The best order of 9 unequal ions in a linear harmonic trap

9 classical particles move on the x axis: 3 of kind A (charge q = 1, trap energy 0.5x² − 0.5x), 4 of kind B (charge q = 2, trap energy x²), 1 of kind C (charge q = 3, trap energy 1.5x² − 0.3x) and 1 of kind D (charge q = 4, trap energy 2x² − 2x). A pair at distance r adds qq′/r. Find the order in the ground state, and enclose its energy E₀.

Bounds, including the cost of other orders, are rounded outwards (lower ones down, upper ones up), and the closest rival's energy down and its slack up. Percentages come from the printed bounds.

In a fixed order each pair energy is convex in x′ − x, so it lies above its tangent at trial positions, a constant force qq′/r². The particles then decouple. With G the net force on one from the others and the linear term, minimizing kx²/2 − Gx, where k = q, gives E ≥ E_trial − Σ (kx − G)²/(2k) for that whole order. Take BBBBCDAAA at −3.21, −2.19, −1.32, −0.49, 0.45, 1.7, 2.69, 3.33, 4.06. For each later particle, a row gives the distance, the pair energy and the force on that particle.
B₁ | 1.02, 3.9216, 3.845 | 1.89, 2.1164, 1.12 | 2.72, 1.4706, 0.541 | 3.66, 1.6393, 0.448 | 4.91, 1.6293, 0.332 | 5.9, 0.339, 0.057 | 6.54, 0.3058, 0.047 | 7.27, 0.2751, 0.038
B₂ | 0.87, 4.5977, 5.285 | 1.7, 2.3529, 1.384 | 2.64, 2.2727, 0.861 | 3.89, 2.0566, 0.529 | 4.88, 0.4098, 0.084 | 5.52, 0.3623, 0.066 | 6.25, 0.32, 0.051
B₃ | 0.83, 4.8193, 5.806 | 1.77, 3.3898, 1.915 | 3.02, 2.649, 0.877 | 4.01, 0.4988, 0.124 | 4.65, 0.4301, 0.092 | 5.38, 0.3717, 0.069
B₄ | 0.94, 6.383, 6.79 | 2.19, 3.653, 1.668 | 3.18, 0.6289, 0.198 | 3.82, 0.5236, 0.137 | 4.55, 0.4396, 0.097
C₅ | 1.25, 9.6, 7.68 | 2.24, 1.3393, 0.598 | 2.88, 1.0417, 0.362 | 3.61, 0.831, 0.23
D₆ | 0.99, 4.0404, 4.081 | 1.63, 2.454, 1.506 | 2.36, 1.6949, 0.718
A₇ | 0.64, 1.5625, 2.441 | 1.37, 0.7299, 0.533
A₈ | 0.73, 1.3699, 1.877
particle | G | kx | slack
B₁ | −6.428 | −6.42 | 1.6×10⁻⁵
B₂ | −4.415 | −4.38 | 0.00031
B₃ | −2.478 | −2.64 | 0.0066
B₄ | −1.159 | −0.98 | 0.0080
C₅ | 1.444 | 1.35 | 0.0015
D₆ | 6.781 | 6.8 | 4.5×10⁻⁵
A₇ | 2.668 | 2.69 | 0.00024
A₈ | 3.274 | 3.33 | 0.0016
A₉ | 4.113 | 4.06 | 0.0014
The rows' pair energies sum to 11.6971 + 12.372 + 12.1587 + 11.6281 + 12.812 + 8.1893 + 2.2924 + 1.3699, and the trap adds 31.9958. The minimum for BBBBCDAAA is therefore in [104.495, 104.516].

trial for BBBBCDAAA | lower | upper | gap/E₀
equal spacing 0.9 from −3, matched to the equilibrium | 79 | 107 | 27%
equilibrium rounded to 0.1 | 103.1 | 104.6 | 1.4%
equilibrium rounded to 0.01 | 104.495 | 104.516 | 0.020%
equilibrium rounded to 0.001 | 104.51414 | 104.51438 | 0.00023%

The closest rival, BBBCBDAAA, taken at −3.2, −2.17, −1.29, −0.34, 0.61, 1.71, 2.69, 3.33, 4.07, has the unbalanced forces 0.05, −0.098, −0.093, 0.286, −0.182, −0.028, 0.066, 0.009, −0.02, so it can't go below its energy less its slack, 104.670 − 0.030 = 104.64. Certifying all 2520 orders at their equilibria, in interval arithmetic, took 6.2 s. The table has the lowest 14 and the highest two.
rank | order | spacings | E, at least
1 | BBBBCDAAA | 1.02, 0.87, 0.82, 0.94, 1.25, 0.99, 0.64, 0.74 | 104.51435
2 | BBBCBDAAA | 1.02, 0.88, 0.96, 0.94, 1.10, 0.98, 0.64, 0.74 | 104.668
3 | BBBBCADAA | 1.02, 0.87, 0.82, 0.93, 0.81, 0.92, 1.08, 0.77 | 104.826
4 | BBCBBDAAA | 1.03, 1.02, 0.93, 0.81, 1.09, 0.98, 0.64, 0.74 | 104.997
5 | BBBCBADAA | 1.02, 0.88, 0.95, 0.92, 0.69, 0.91, 1.08, 0.77 | 105.044
6 | BBCBBADAA | 1.03, 1.02, 0.93, 0.80, 0.68, 0.90, 1.07, 0.77 | 105.387
7 | BBBBACDAA | 1.02, 0.87, 0.81, 0.65, 0.75, 1.26, 1.09, 0.77 | 105.486
8 | BCBBBDAAA | 1.19, 0.97, 0.80, 0.81, 1.09, 0.98, 0.64, 0.74 | 105.498
9 | BBBBCAADA | 1.02, 0.87, 0.82, 0.92, 0.77, 0.53, 0.92, 1.26 | 105.55
10 | BBBCABDAA | 1.02, 0.88, 0.95, 0.76, 0.64, 1.10, 1.08, 0.77 | 105.56
11 | BBBCBAADA | 1.02, 0.88, 0.95, 0.91, 0.66, 0.52, 0.91, 1.26 | 105.80
12 | BCBBBADAA | 1.19, 0.97, 0.80, 0.79, 0.68, 0.90, 1.07, 0.77 | 105.89
13 | BBBCDBAAA | 1.03, 0.89, 0.97, 1.22, 1.06, 0.75, 0.62, 0.73 | 105.90
14 | BBBABCDAA | 1.02, 0.86, 0.65, 0.62, 0.92, 1.27, 1.09, 0.77 | 105.92
2519 | DAAACBBBB | 0.89, 0.49, 0.46, 0.68, 0.85, 0.77, 0.83, 0.98 | 122.16
2520 | DAAABBBBC | 0.88, 0.48, 0.45, 0.56, 0.72, 0.75, 0.80, 1.06 | 122.37
The first equilibrium's energy is at most 104.51436. So 104.51435 ≤ E₀ ≤ 104.51436, and the ground state is BBBBCDAAA. Any other order costs at least 0.15 more, about 0.14% of E₀.